²⁴Ne in the d5/2–s1/2 shell model with pairing and quadrupole forces, spin 0

²⁴Ne is modelled as two protons and six neutrons outside an inert ¹⁶O core, in the finite basis of the orbits 0d5/2 and 1s1/2 at ε = 0 and 0.9 MeV. They interact only through isovector pairing of time-reversed states, with G = 0.5 MeV (so that a J = 0 pair in one orbit gains (j + ½)G), and the force −0.2 MeV·(r₁r₂/b²)² P₂(cos θ₁₂) between distinct nucleons, for oscillator orbitals of length b. Bound E, the lowest of the 10 levels with spin I = 0.

Bounds are rounded outwards (lower ones down, upper ones up). Gaps come from the printed numbers.

Diagonal elements of the interaction V, in MeV:
d5/2–d5/2, J = 0…5: −2.06, −0.37, −0.06, 0.23, 0.28, −0.20
d5/2–s1/2, J = 2, 3: 0.08, −0.40 (T = 0) and −0.08, 0.40 (T = 1)
s1/2–s1/2, J = 0, 1: −0.50, 0
Between J = 0 pairs in d5/2, s1/2, V ≈ [−2.06, −1.56; −1.56, −0.50].

Average over all determinants of protons (d5/2)², neutrons (d5/2)⁶. Pair counts times means of the unrounded V, isospin 0 then 1, are 7·(−0.080) + 21·0.012 for d5/2–d5/2. With Σε = 0, this centroid, taken without regard to spin, is −0.31.

H is the sum over 28 pairs of V + (ε₁ + ε₂)/7, whose lowest eigenvalues, with their (J, T), are at least −2.956 (0, 1), −0.660 (3, 0), −0.623 (1, 0) and −0.409 (2, 1). So E ≥ 28·(−2.956) ≥ −82.77. By Yang's bound one pair state holds at most 8·10/(2·16) = 5/2 pairs, so filling the multiplets gives E ≥ (15/2)·(−2.956) + (35/2)·(−0.660) + 3·(−0.623) ≥ −35.59.

Minimizing ⟨H⟩ over two-body density matrices that obey necessary conditions gives a lower bound. Coupled to good angular momentum, the matrix has 16 entries, with ⟨I²⟩ = 0 and ⟨T²⟩ ≥ 6. D, Q and G require ⟨O†O⟩ ≥ 0 for O = aa, a†a† and a†a, and T1 and T2 require ⟨O†O + OO†⟩ ≥ 0 for a†a†a† and a†a†a, in blocks labelled by the rank and isospin of O. Where a row's optimum clearly violates a block not yet imposed, one is named. The last row gives up isospin averaging, to fix exactly Z = 2 valence protons.
conditions | blocks, largest size | E ≥ | gap | violated eigenvalue | time
D | 8, 2 | −45.96 | 928% | G(1, 0): −6.3 | 20 ms
DQ | 16, 2 | −42.37 | 847% | G(1, 0): −3.0 | 20 ms
DG | 20, 3 | −8.37 | 82% | Q(3, 0): −0.050 | 30 ms
DQG | 28, 3 | −7.94 | 72% | T2(3/2, 1/2): −0.25 | 40 ms
+T1 | 40, 6 | −5.90 | 26% | T2(3/2, 1/2): −0.045 | 70 ms
+T2 | 55, 18 | −5.05 | 6.8% | – | 0.1 s
+sharp Z | 62, 36 | −4.90 | 3.4% | – | 0.4 s
From above, diagonalization (110 states, 40 ms) gives −4.75. So −4.90 ≤ E ≤ −4.75 MeV, with the lower bound from the +sharp Z row, whose own certificate isn't printed. Gaps to that upper bound are shares of 4.44 MeV, the trial state's gain below the centroid.

In the trial state, the DQG certificate's squares make up its gap of 3.19 MeV (Q 50%, D 27%, G 23%). Of its 12 G blocks, these matter most. Listed, from unrounded values, are the lowest eigenvalue at the DQ optimum, the MeV lost if the block is dropped, its squares' value in the trial state, and the main transitions in its leading square (where that is well determined).
block | eigenvalue | loss | value | transitions
(3, 0) | −1.70 | 5.9 | 0.34 | 49% s1/2→d5/2, 32% d5/2→s1/2, 19% d5/2→d5/2
(1, 0) | −3.00 | 2.0 | 0.04 | –
(2, 0) | −1.70 | 0.34 | 0.05 | 58% s1/2→d5/2, 41% d5/2→s1/2
(5, 0) | −0.90 | 0.31 | 0.04 | 100% d5/2→d5/2
(1, 1) | −0.75 | 0.17 | 0.26 | 76% s1/2→s1/2, 24% d5/2→d5/2

The orbits' occupations (uncertified), and the number of pairs in the fullest J = 0 isotriplet:
optimum | d5/2 | s1/2 | pairs
DQ | 6.00 | 2.00 | 15.30
DQG | 6.34 | 1.66 | 2.77
+T1 | 6.92 | 1.08 | 2.65
+T2 | 6.87 | 1.13 | 2.47
diagonalization | 6.88 | 1.12 | 2.53

The lowest level of each of these spins, with the same H, has these two lower bounds and upper bound:
I | DQG | +T2, proton number fixed exactly | E ≤
0 | −7.94 | −4.90 | −4.75
2 | −7.61 | −4.31 | −2.65
4 | −6.79 | −2.76 | −1.71
6 | −5.32 | −0.22 | 1.33
8 | −3.12 | 3.64 | 3.65
Above the I = 0 level, I = 2 lies at 0.44 to 2.25, I = 4 lies at 1.99 to 3.19 and I = 6 lies at 4.53 to 6.23 MeV, and I = 8 lies above it too.